Freezing one spin at a time: a lower bound for a complete bipartite graph of 3 and 4 sites in the Hubbard model

The seven sites have one orbital each, and the 12 bonds are 3–4, 1–4, 1–5, 1–6, 1–7, 2–4, 2–5, 2–6, 2–7, 3–5, 3–6 and 3–7. The Hamiltonian is H = −t Σ hᵢⱼ + U Σ nᵢ↑nᵢ↓, where hᵢⱼ = Σσ (c†ᵢσ cⱼσ + h.c.) hops along a bond. Here t = 1 and U = 1, so energies are in units of t.

We bound E₀, the lowest energy of this finite lattice model with four electrons, from below using only 7×7 matrices.

Bounds are rounded outwards (lower ones down, upper ones up), unless marked “about”. Gaps and percentages come from the printed numbers.

The one-electron levels are ±3.464 and 0 (five times), so four free electrons leave an open shell, with two in the five orbitals at 0. Minimizing the one-body part and the interaction separately gives about −6.928. From above, the best determinant found, which breaks spin symmetry with |n↑ − n↓| up to 0.54, gives −6.5536 and a Lanczos vector of spin 0 over 441 determinants gives E₀ ≤ −6.5915, a correlation energy of 0.0379.

Every multiplet has a state with two electrons of each spin. Write H = H↑ + H↓, where H↑ has the up spins' one-body terms and half of the interaction. The down electrons don't move in H↑ (a Falicov–Kimball model), so its minimum is found by freezing them on two sites, raising those by 0.5, and filling the lowest two levels. H↓ has the same minimum. There are 21 patterns, in 3 symmetry classes, and all were bounded in interval arithmetic in <0.01 s. A bond is cut if just one of its ends holds a frozen electron.

frozen on | equivalent patterns | bonds cut | moving electrons there | energy ≥
{4, 5} | 6 | 6 | not unique | −3.3498
{1, 4} | 12 | 5 | not unique | −3.3323
{1, 2} | 3 | 8 | not unique | −3.3091

With {4, 5} frozen, the filled levels are −3.350 and 0, and the next is 0.000. Before rounding, the filled levels add up to the table's first energy, so E₀ ≥ 2×(−3.3498) = −6.6996. That closes 68% of the distance from −6.928 to the upper bound and leaves 285% of the correlation energy.

Nothing yet makes the frozen and the moving electrons share one density, as the two spins do at Sᶻ = 0 in any multiplet. Adding Σ wᵢ(nᵢ↑ − nᵢ↓) to H↑ and subtracting it from H↓ leaves H unchanged, and keeps the halves mirror images. A moving electron now pays wᵢ and a frozen one −wᵢ. The table gives mean densities per spin and site for the pattern above, each rounded on its own, and tuned values of w, with w₁ = 0.

equivalent sites | frozen | trial state | w
1, 2, 3 | 0 | 0.17 | 0
4, 5, 6, 7 | 1/2 | 0.37 | −0.02

lowest patterns now | bonds cut | filled levels' sum ≥ | Σw over the pattern | energy ≥
{1, 4} | 5 | −3.3623 | −0.02 | −3.3423
{1, 2} | 8 | −3.3396 | 0 | −3.3396
{4, 5} | 6 | −3.3795 | −0.04 | −3.3395

So E₀ ≥ 2×(−3.3423) = −6.6846, and the gap shrinks by 14%, to 246% of the correlation energy. For other U and electron numbers N the same steps give:

U | N | a lowest pattern at w = 0 | bonds cut | E₀ ≥ | with tuned w | E₀ ≤ (determinant)
−4 | 4 | {1, 2} | 8 | −12.681 | −12.531 | −11.521
0.5 | 4 | {4, 5} | 6 | −6.809 | −6.800 | −6.735
2 | 4 | {4, 5} | 6 | −6.509 | −6.480 | −6.221
4 | 4 | {4, 5} | 6 | −6.213 | −6.170 | −5.680
8 | 4 | {4, 5} | 6 | −5.843 | −5.799 | −4.985
16 | 4 | {4, 5} | 6 | −5.490 | −5.455 | −4.304
1 | 2 | {4} | 3 | −6.817 | −6.799 | −6.782
1 | 6 | {4, 5, 6} | 9 | −6.577 | −6.536 | −6.272
1 | 8 | {1, 2, 3, 4} | 9 | −5.577 | −5.536 | −5.272
1 | 10 | {1, 2, 3, 4, 5} | 6 | −3.700 | −3.685 | −3.553